The 4sσ level of LiH³⁺ at R = 2 bohr

An electron in ℝ³ has H = −½Δ − 3/r_A − 1/r_B in atomic units, with A and B fixed 2 apart. In ξ = (r_A+r_B)/2 and η = (r_B−r_A)/2, 4sσ has axial angular momentum m = 0, 3 nodes in ξ and no node in η. We enclose the 4sσ eigenvalue E.

Bounds are rounded outwards (lower ones down, upper ones up). Gaps and percentages come from the printed numbers, unless stated otherwise.

At R = 0 the level is the 4s state of charge 4, at −1/2. At large R, 4sσ becomes A's n = 4 parabolic state with n₁ = 3, n₂ = 0, at −9/32.

With E = −(1/2)p², 2r_Ar_B(H−E) splits into
X = −∂(ξ²−1)∂ + p²(ξ²−1) − 8ξ on ξ > 1 and Y = −∂(1−η²)∂ + p²(1−η²) − 4η on |η| < 1.
Let α be X's fourth eigenvalue, and β Y's lowest. Both grow with p, and they cancel at the p of 4sσ. So any p and λ with α ≥ λ ≥ −β prove E ≥ −(1/2)p², and the reverse inequalities prove the reverse.

For a lower bound take p = 0.92 and λ = 1.35, and put ν = 8/2p = 100/23 and x = 1.84(ξ−1). Expand in Laguerre functions, f = e^(−x/2) Σ cₖLₖ(x). X is the diagonal 3.68(k+1/2) − ν(ν−1) − 8, plus D†D with D = x d/dx + x/2 − 77/23. D†D is a sum of squares that link neighbouring k. Dropping the squares that reach k ≥ 6 can only lower X − 1.35. It leaves a diagonal tail ≥ 0.0142 and this form, exact in the proof and rounded here:
−22.07c₀² − 18.39c₁² − 14.71c₂² − 11.03c₃² − 7.346c₄² − 3.666c₅² + (3.348c₀ + c₁)² + (2.348c₁ + 2c₂)² + (1.348c₂ + 3c₃)² + (0.3478c₃ + 4c₄)² + (−0.6522c₄ + 5c₅)².
Gaussian elimination, here and below on the exact form, gives the pivots −10.9 (c₀), −10.8 (c₁), −6.86 (c₂), 0.480 (c₃), 5.05 (c₄), 19.2 (c₅). Each negative one counts an eigenvalue under λ, and with 3 negative pivots, α ≥ 1.35.

On series Σ (2l+1)uₗPₗ(η) of Legendre polynomials, Y + 1.35 has the form Σ [(2l+1)(l²+l−2.65)uₗ² + 4(l+1)(uₗ−uₗ₊₁)² + 0.8464(l+1)(l+2)(uₗ−uₗ₊₂)²/(2l+3)]. Dropping the squares that reach l ≥ 4 leaves a tail ≥ 17.35 and this symmetric 4×4 band matrix:
l | diagonal | to l+1 | to l+2 | pivot
0 | 1.914 | −4 | −0.5643 | 1.91
1 | 11.07 | −8 | −1.016 | 2.71
2 | 37.31 | −12 | – | 6.03
3 | 78.47 | – | – | 38.5
With no negative pivot, β ≥ −1.35 and E ≥ −(1/2)(0.92)² ≥ −0.4232.

For an upper bound keep every square, but set the coefficients with k ≥ 6 or l ≥ 4 to zero, which can only raise α and β. At p = 0.91, λ = 1.3 and ν = 400/91, X − 1.3 gives
−22.41c₀² − 18.77c₁² − 15.13c₂² − 11.49c₃² − 7.846c₄² − 4.206c₅² + (3.396c₀ + c₁)² + (2.396c₁ + 2c₂)² + (1.396c₂ + 3c₃)² + (0.3956c₃ + 4c₄)² + (−0.6044c₄ + 5c₅)² + (−1.604c₅)²,
with pivots −10.9 (c₀), −11.0 (c₁), −7.08 (c₂), 0.145 (c₃), −8.75 (c₄), 24.4 (c₅), so α < 1.3. Y + 1.3 gives Σ [(2l+1)(l²+l−2.7)uₗ² + 4(l+1)(uₗ−uₗ₊₁)² + 0.8281(l+1)(l+2)(uₗ−uₗ₊₂)²/(2l+3)], which is about −2.3 at (u₀, u₁, u₂, u₃) = (31, 14, 4, 1). So β < −1.3 and E < −0.4140.

Keeping N Laguerre and L Legendre terms, and tuning p, gives these bounds on E. The spreads are the distances between the two bounds on α, and on β, at the true p.
N | L | α spread | β spread | lower | upper | gap/(−E) | time
0 | 0 | – | – | −0.855 | none | – | 7 ms
5 | 2 | 4 | 2 | −0.514 | −0.409 | 25% | 7 ms
6 | 4 | 0.3 | 0.02 | −0.4226 | −0.4173 | 1.3% | 7 ms
8 | 4 | 5×10⁻⁵ | 0.02 | −0.41778 | −0.41733 | 0.11% | 7 ms
8 | 6 | 5×10⁻⁵ | 9×10⁻⁶ | −0.4173560 | −0.4173545 | 0.00036% | 7 ms
10 | 8 | 3×10⁻⁶ | 8×10⁻¹⁰ | −0.417355532 | −0.417355455 | 1.8×10⁻⁵% | 8 ms
13 | 8 | 8×10⁻⁸ | 8×10⁻¹⁰ | −0.4173555131 | −0.4173555108 | 5.5×10⁻⁷% | 8 ms
The first row, with no squares, solves 14p + 4/p − 16/p² = 12. With long cuts but one whole group of squares omitted, the bound is −0.721 without D†D (73% too low), −0.477 without 4(1−η) (14% too low) and −0.429 without p²(1−η²) (2.8% too low).

Uncertified, the eigenfunctions of X and Y for 4sσ have ⟨ξ⟩ = 3.433, ⟨ξ²⟩ = 19.62, ⟨η⟩ = 0.668 and ⟨η²⟩ = 0.542. So ⟨1/r_A⟩ = (3.433 + 0.668)/(19.62 − 0.542) = 0.215, ⟨1/r_B⟩ = (3.433 − 0.668)/(19.62 − 0.542) = 0.145. Their unrounded values give ⟨−½Δ⟩ = 0.373 and, by the virial theorem, dE/dR = 0.022.

Going through the united atom's n = 4 shell, cuts that reach a gap of 0.01% before rounding give:
level | ξ, η nodes | p | N | L | E
4sσ | 3, 0 | 0.91 | 7 | 5 | [−0.41737, −0.41735]
4pσ | 2, 1 | 0.99 | 4 | 6 | [−0.48922, −0.48920]
4pπ | 2, 0 | 0.94 | 5 | 5 | [−0.44197, −0.44195]
4dσ | 1, 2 | 1.1 | 4 | 7 | [−0.56976, −0.56971]
4dπ | 1, 1 | 1.0 | 4 | 6 | [−0.50112, −0.50108]
4dδ | 1, 0 | 0.96 | 4 | 4 | [−0.46518, −0.46513]
4fσ | 0, 3 | 1.0 | 4 | 7 | [−0.52244, −0.52240]
4fπ | 0, 2 | 1.0 | 4 | 6 | [−0.51390, −0.51386]
4fδ | 0, 1 | 1.0 | 3 | 5 | [−0.49776, −0.49773]
4fφ | 0, 0 | 0.98 | 3 | 4 | [−0.48037, −0.48034]
This proves 4dσ < 4fσ < 4fπ < 4dπ < 4fδ < 4pσ < 4fφ < 4dδ < 4pπ < 4sσ.